Shooting with a truncated series for a sextic potential in two dimensions

(a) A particle in two dimensions has H = −∇² + V with V = 9r⁶ (ħ²/2m = 1). E₀ is its lowest energy. Enclose E₀ with a few terms of a Taylor series.
(b) E₀ is its lowest energy with angular momentum ℓ = 1. The rest is as in (a).
(c) E₀ is its lowest energy with angular momentum ℓ = 2. The rest is as in (a).

(a) The ground state has no node, so work among radial states. Here ∇²ψ = ψ″ + ψ′/r, with weight r.

Solve (H − E)Pφ = 0 by a series P = Σcₙrⁿ with c₀ = 1, and cut it off, leaving (H − E)Pφ = Rφ. If P > 0 and R ≥ 0, Barta's inequality gives E₀ ≥ E. If R ≤ 0 up to a first zero of P, then Pφ cut off there is a trial state, and E₀ ≤ E.

With E = 3 and φ = e^(−9r²/4), n²cₙ = (9n − 12)cₙ₋₂ − (81/4)cₙ₋₄ + 9cₙ₋₈. So c₂ = 6/4 = 3/2 and c₄ = (36 − 81/4)/16 = 63/64. Stopping there,
  P = 63r⁴/64 + 3r²/2 + 1 > 0
  R = 567r¹⁰/64 + 27r⁸/2 − 2799r⁶/256 + 351r⁴/32 = r⁴(r² − 2/3)²(567r²/64 + 3159/128) + 81r⁸/128 + 4617r⁶/256 ≥ 0
so E₀ ≥ 3.

With E = 4 and φ = e^(−r²), n²cₙ = (4n − 8)cₙ₋₂ − 4cₙ₋₄ + 9cₙ₋₈. So c₂ = 0/4 = 0, c₄ = (−4)/16 = −1/4, c₆ = (−4)/36 = −1/9 and c₈ = (−8/3 + 1 + 9)/64 = 11/96. Stopping there,
  P = 11r⁸/96 − r⁶/9 − r⁴/4 + 1 = (r² − 2)²(11r⁴/96 + r²/4 + 1/4) + 7r⁶/72 + r⁴/24 > 0
  R = 33r¹⁴/32 − r¹² − 65r¹⁰/24 + 37r⁸/9 = r⁸(r² − 3/2)²(33r²/32 + 148/81) + 691r¹²/2592 + 1565r¹⁰/3456 ≥ 0
so E₀ ≥ 4.

With E = 5 and φ = e^(−7r²/4), n²cₙ = (7n − 12)cₙ₋₂ − (49/4)cₙ₋₄ + 9cₙ₋₈. So c₂ = 2/4 = 1/2, c₄ = (8 − 49/4)/16 = −17/64 and c₆ = (−255/32 − 49/8)/36 = −451/1152. Stopping there,
  P(3/2) = 1 + 9/8 − 1377/1024 − 36531/8192 < 0
  −R = 451r¹²/128 + 153r¹⁰/64 − 42835r⁸/4608 + 11455r⁶/2304 = r⁶(r² − 3/4)²(451r²/128 + 1965/256) + 4349r⁸/18432 + 24115r⁶/36864 ≥ 0 up to r = 3/2
so E₀ ≤ 5.

So 4.00 ≤ E₀ ≤ 5.00, a gap of 22% of the zero-point energy. Numerically (uncertified) E₀ ≈ 4.520. On the same scale the lower bounds 3.00 and 4.00 miss it by 34% and 12%, and the upper by 11%.

(b) Writing ψ = re^(iθ)f(r) makes f a radial function in 4 dimensions, with ∇²f = f″ + 3f′/r and weight r³.

With E = 9 and φ = e^(−5r²/2), n(n + 2)cₙ = (10n − 9)cₙ₋₂ − 25cₙ₋₄ + 9cₙ₋₈. So c₂ = 11/8 and c₄ = (341/8 − 25)/24 = 47/64. Stopping there,
  P = 47r⁴/64 + 11r²/8 + 1 > 0
  R = 423r¹⁰/64 + 99r⁸/8 − 599r⁶/64 + 197r⁴/64 = r⁴(r² − 1/2)²(423r²/64 + 197/16) + 427r⁸/64 + 333r⁶/256 ≥ 0
so E₀ ≥ 9.

With E = 12 and φ = e^(−2r²), n(n + 2)cₙ = (8n − 12)cₙ₋₂ − 16cₙ₋₄ + 9cₙ₋₈. So c₂ = 4/8 = 1/2, c₄ = (10 − 16)/24 = −1/4 and c₆ = (−9 − 8)/48 = −17/48. Stopping there,
  P(3/2) = 1 + 9/8 − 81/64 − 4131/1024 < 0
  −R = 51r¹²/16 + 9r¹⁰/4 − 61r⁸/6 + 65r⁶/12 = r⁶(r² − 1)²(51r²/16 + 1789/576) + (3179/576)r⁶(r² − 11/17)² ≥ 0 up to r = 3/2
so E₀ ≤ 12.

So 9.0 ≤ E₀ ≤ 12.0, a gap of 27% of the height above the bottom of the well. Numerically (uncertified) E₀ ≈ 10.91. On the same scale the lower bound misses it by 18%, and the upper by 10%.

(c) Writing ψ = r²e^(2iθ)f(r) makes f a radial function in 6 dimensions, with ∇²f = f″ + 5f′/r and weight r⁵.

With E = 17 and φ = e^(−3r²), n(n + 4)cₙ = (12n − 5)cₙ₋₂ − 36cₙ₋₄ + 9cₙ₋₈. So c₂ = 19/12 and c₄ = (817/12 − 36)/32 = 385/384. Stopping there,
  P = 385r⁴/384 + 19r²/12 + 1 > 0
  R = 1155r¹⁰/128 + 57r⁸/4 − 867r⁶/32 + 3907r⁴/384 = r⁴(r² − 2/3)²(1155r²/128 + 713/32) + 4r⁴(r² − 67/384)² + 5527r⁴/36864 ≥ 0
so E₀ ≥ 17.

With E = 20 and φ = e^(−5r²/2), n(n + 4)cₙ = (10n − 10)cₙ₋₂ − 25cₙ₋₄ + 9cₙ₋₈. So c₂ = 10/12 = 5/6, c₄ = (25 − 25)/32 = 0 and c₆ = (−125/6)/60 = −25/72. Stopping there,
  P(2) = 1 + 10/3 − 200/9 < 0
  −R = 25r¹²/8 − 1165r⁸/72 + 551r⁶/36 = (25/8)r⁸(r² − 3/2)² + (75/8)r⁶(r² − 1337/1080)² + 116687r⁶/124416 ≥ 0 up to r = 2
so E₀ ≤ 20.

So 17.0 ≤ E₀ ≤ 20.0, a gap of 16% of the height above the bottom of the well. Numerically (uncertified) E₀ ≈ 18.74. On the same scale the lower bound misses it by 9.3%, and the upper by 6.7%.